The magnetization curve of the spin-1 Heisenberg chain

Each site n ∈ ℤ has a spin Sₙ of length 1 (ħ = 1), and

H = H₀ − h Sᶻ_total, with H₀ = Σₙ Sₙ·Sₙ₊₁.

Bound M, the ground state's Sᶻ per site, for h ≥ 0.

Bounds on energies, M and h are rounded outwards (lower ones down, upper ones up). Widths come from the printed bounds.

Let e(h) be the ground-state energy per site. At h = 0.8, the translates of

K = 0.15 S₁·S₂ + 0.35 S₂·S₃ + 0.35 S₃·S₄ + 0.15 S₄·S₅ − 0.05 Sᶻ₁ − 0.2 Sᶻ₂ − 0.3 Sᶻ₃ − 0.2 Sᶻ₄ − 0.05 Sᶻ₅

add up to H. The lowest sectors of K begin at −1.435 for total Sᶻ = −1 (45 states), −1.471 for 0 (51), −1.4934 for 1 (45) and −1.390 for 2 (30). So e(0.8) ≥ −1.494.

Below, L ≤ e comes in the same way from clusters of up to seven spins, with optimized weights. These are separate certificates, which are not printed, and L(0.8) = −1.458 improves on the bound from K. A matrix-product state with ⟨H₀⟩ ≤ ε and magnetization m (both rounded safely) gives e ≤ U = ε − hm, rounded up. Reversing all spins shows that M ≥ 0 for h > 0. A ground state at h is a trial state at h′, so (h′ − h)M ≤ U(h) − L(h′), and the best h′ on each side gives the last column. A cluster certificate proves M = 1 for h > 4.001.

h | ε | m | U | L | proved M
0 | −1.4014 | 0 | −1.4014 | −1.418 | within ±0.064
0.4 | −1.4014 | 0 | −1.4014 | −1.427 | 0 to 0.15
0.8 | −1.3381 | 0.111 | −1.4269 | −1.458 | 0.01 to 0.23
1.2 | −1.2519 | 0.1972 | −1.4885 | −1.516 | 0.07 to 0.32
1.6 | −1.1269 | 0.2863 | −1.5849 | −1.613 | 0.17 to 0.40
2 | −0.9565 | 0.3809 | −1.7183 | −1.741 | 0.26 to 0.49
2.4 | −0.7346 | 0.4817 | −1.8906 | −1.911 | 0.37 to 0.59
2.8 | −0.4636 | 0.5859 | −2.1041 | −2.125 | 0.48 to 0.68
3.2 | −0.1585 | 0.6876 | −2.3588 | −2.375 | 0.58 to 0.77
3.6 | 0.1958 | 0.7917 | −2.6543 | −2.6636 | 0.69 to 0.87
4 | 1.00001 | 1 | −2.99999 | −3.00001 | 0.84 to 1
4.4 | 1 | 1 | −3.4 | −3.4 | 1

The trial states stay at m ≈ 0 from h = 0 to 0.4, but with U − L up to 0.0256 there, M is held only loosely. The trial state at h = 0 has, averaged over n, ⟨Sₙ·Sₙ₊₁⟩ = −1.401.

At h = 0.4, the rows 0 and 0.8 give (−1.418 + 1.4014)/0.4 ≤ M ≤ (−1.4014 + 1.458)/0.4. That interval depends on the cluster as follows. The row S₁…S₅ beats the −1.494 of K on the same cluster, because K has simple weights in place of the optimal ones.

cluster | L(0) | L(0.8) | M(0.4) | width, as a part of saturation | time
S₁S₂ | −2.00001 | −2.00001 | 0 to 1 | 100% | 0.02 s
S₁S₂S₃ | −1.50001 | −1.558 | 0 to 0.40 | 40% | 0.04 s
S₁…S₄ | −1.50001 | −1.518 | 0 to 0.30 | 30% | 0.07 s
S₁…S₅ | −1.437 | −1.484 | 0 to 0.21 | 21% | 0.3 s
S₁…S₆ | −1.437 | −1.468 | 0 to 0.17 | 17% | 0.7 s
up to 7 spins | −1.418 | −1.458 | 0 to 0.15 | 15% | 1 s

The rounded table can't prove an exactly flat plateau, but it limits how wide one can be. A state of magnetization M has ⟨H₀⟩ ≥ L + hM for every row of the first table. To be a ground state it must lie at or below every trial energy, which is possible only between the fields listed here for chosen values of M.

M | ⟨H₀⟩ ≥ | lowest h | highest h
0 | −1.418 | 0 | (−1.3381 + 1.418)/0.111 ≤ 0.72
1/2 | −0.711 | (−0.711 + 0.9565)/(0.5 − 0.3809) ≥ 2.06 | (−0.4636 + 0.711)/(0.5859 − 0.5) ≤ 2.89